Weighted clusters for the transverse-field Ising ferromagnet on a modulated square lattice, J = (−0.8, −1, −0.6, −0.3), h = 1.2

Spins 1/2 with Pauli matrices X, Y, Z sit on an infinite square lattice with a periodic pattern of couplings. Its 2D cell has seven sites (A1, A2, B1, B2, C1, C2, D), and B2(1,0) is B2 shifted by (1,0) cells. Each cell's 14 bonds form four symmetry classes:
class 1, J₁ = −0.8: A1–B2, A1–B2(1,0), A2–B1, A2–B1(1,0) (making chains)
class 2, J₂ = −1: A1–C1, A1–C1(1,0), A2–C2, A2–C2(−1,0) (making chains)
class 3, J₃ = −0.6: C1–C2, C1–C2(−1,0) (making chains)
class 4, J₄ = −0.3: B1–D, B1–D(−1,0), B2–D(0,−1), B2–D(1,−1) (making one-dimensional strands)
H = Σ J ZᵢZⱼ − h Σ Xᵢ counts each bond once, with h = 1.2. Bound the ground-state energy per site, e.

Bounds are rounded outwards (lower ones down, upper ones up). Gaps and percentages come from the printed numbers.

Let z₁, z₂, z₃, z₄ be the means of ⟨ZZ⟩ over each class and x(A), x(B), x(C), x(D) those of ⟨X⟩ over each letter's sites. Then e = −(16/35)z₁ − (4/7)z₂ − (6/35)z₃ − (6/35)z₄ − (12/35)x(A) − (12/35)x(B) − (12/35)x(C) − (6/35)x(D). A site's X term anticommutes with its half of its bonds, of norm 1.8 at an A site, 1.1 at a B site, 1.6 at a C site and 0.6 at a D site. Their squares add, so e ≥ −(2/7)√(1.2² + 1.8²) − (2/7)√(1.2² + 1.1²) − (2/7)√(1.2² + 1.6²) − (1/7)√(1.2² + 0.6²) ≥ −1.8463.

Any state bounds e from above. These repeat a unit along the given cell vectors, perhaps with commuting or disjoint gates on top, so that interval arithmetic can evaluate them on the infinite lattice.
optimized unit | repeated by | e ≤
seven unentangled spins | (1,0) (0,1) | −1.6617
seven spins with 14 commuting gates exp(−iθSᶻSᶻ), one a bond, in local axes | (1,0) (0,1) | −1.6659
one 15-site and one 13-site cluster | (4,0) (1,−1) | −1.6648
two 14-site clusters joined by five 4-site and two 2-site gates | (4,0) (1,1) | −1.6658

For Anderson's cluster bound, spread one cell's total couplings, −3.2 for z₁, −4 for z₂, −1.2 for z₃, −1.2 for z₄, −2.4 for x(A), −2.4 for x(B), −2.4 for x(C) and −1.2 for x(D), over the matching terms in a cluster, to make an operator W. Averaged over its symmetry copies, ⟨W⟩ = 7e in the ground state, so e ≥ λ/7 for its lowest eigenvalue λ. The weights can be tuned, and other terms added with weights that cancel over equivalent places, since neither changes that average. These are three of 28 clusters tried with tuned weights, each the best trade-off of bound and simplicity in its size range:
I, A1 with its four neighbours and four further sites: A1, B2, B2(1,0), D(1,−1), C1, C1(1,0), C2, A1(1,0), A1(−1,0)
II, A1 with its four neighbours and six further sites: A1, B2, B2(1,0), D(1,−1), C1, C1(1,0), C2, A1(1,0), A1(−1,0), B1(1,−1), B1(2,−1)
III, a square with six of its eight neighbours and two further sites: A1, B2, D(1,−1), B2(1,0), B1(1,−1), B1(2,−1), A2(1,−1), C1, C1(1,0), C2, A1(1,0), A1(−1,0)

The table has certified lower bounds on e, with the number of free weights in brackets. The gap is from a row's best bound to the best trial state's energy, relative to that energy's magnitude, 1.6659.
cluster | sites | bonds by class | equal weights | tuned weights | added pair terms | added three-site terms | gap | seconds
I | 9 | 4+4+2+2 | −1.6848 | −1.6704 (4) | −1.6702 (8) | −1.6702 (19) | 0.26% | 0.4
II | 11 | 4+4+2+4 | −1.7406 | −1.6685 (6) | −1.6681 (18) | not run | 0.13% | 1
III | 12 | 6+4+2+4 | −1.7046 | −1.6683 (8) | −1.6678 (28) | not run | 0.11% | 5
On III, tuned weights close 94% of the gap from −1.7046 and added pair terms 1.3%.

Number the sites of I from 1 to 9. Each row's terms share its weight evenly.
for | terms | equal weight | mean in a ground state of that W | tuned weight
z₁ | 1–2, 1–3 | −1.6 | 0.782 | −2.4
z₁ | 2–9, 3–8 | −1.6 | 0.732 | −0.8
z₂ | 1–5, 1–6 | −2 | 0.894 | −3.1
z₂ | 5–9, 6–8 | −2 | 0.824 | −0.9
z₃ | 5–7, 6–7 | −1.2 | 0.753 | −1.2
z₄ | 2–4, 3–4 | −1.2 | 0.536 | −1.2
x(A) | 1 | −0.8 | 0.278 | −1.9
x(A) | 8, 9 | −1.6 | 0.488 | −0.5
x(B) | 2, 3 | −2.4 | 0.575 | −2.4
x(C) | 5, 6 | −1.6 | 0.362 | −2
x(C) | 7 | −0.8 | 0.601 | −0.4
x(D) | 4 | −1.2 | 0.787 | −1.2
Equal weights let x(C) be 0.362 on site 5 but 0.601 on the equivalent site 7. Tuning gives these two terms the weights −1.0 and −0.40, and both means become 0.401 in a mixture of the tuned W's lowest states. With these rounded weights, interval Cholesky factorization proves W ≥ −11.6940, so e ≥ −1.6706. The table's −1.6704 comes from a separate certificate, with the weights tuned to seven decimals.

The best lower bound is the table's entry for III with added pair terms, whose certificate isn't printed. So −1.6678 ≤ e ≤ −1.6659. Quantum Monte Carlo on 924 sites at temperature 1/10 gives an uncertified −1.6667 ± 0.0003.

Retuning cluster II, without added terms, at other values of h gives these bounds, beside some of its uncertified means:
h | e ≥ | x(A) | x(B) | x(C) | x(D)
0.45 | −1.4137 | 0.13 | 0.21 | 0.14 | 0.36
0.7 | −1.4732 | 0.20 | 0.33 | 0.22 | 0.53
0.95 | −1.5582 | 0.28 | 0.44 | 0.30 | 0.67
1.45 | −1.8056 | 0.50 | 0.69 | 0.51 | 0.86
1.7 | −1.9718 | 0.64 | 0.80 | 0.64 | 0.92
2.2 | −2.3771 | 0.83 | 0.92 | 0.83 | 0.97
Used as a trial state at another h, the original ground state has energy e + (−(2/7)x(A) − (2/7)x(B) − (2/7)x(C) − (1/7)x(D))(h − 1.2), which can't be below that row's bound. Since e ≤ −1.6659, h = 1.45 gives (2/7)x(A) + (2/7)x(B) + (2/7)x(C) + (1/7)x(D) ≤ (−1.8056 + 1.6659)/(−0.25) ≤ 0.559 and h = 0.95 gives (2/7)x(A) + (2/7)x(B) + (2/7)x(C) + (1/7)x(D) ≥ (−1.5582 + 1.6659)/0.25 ≥ 0.430.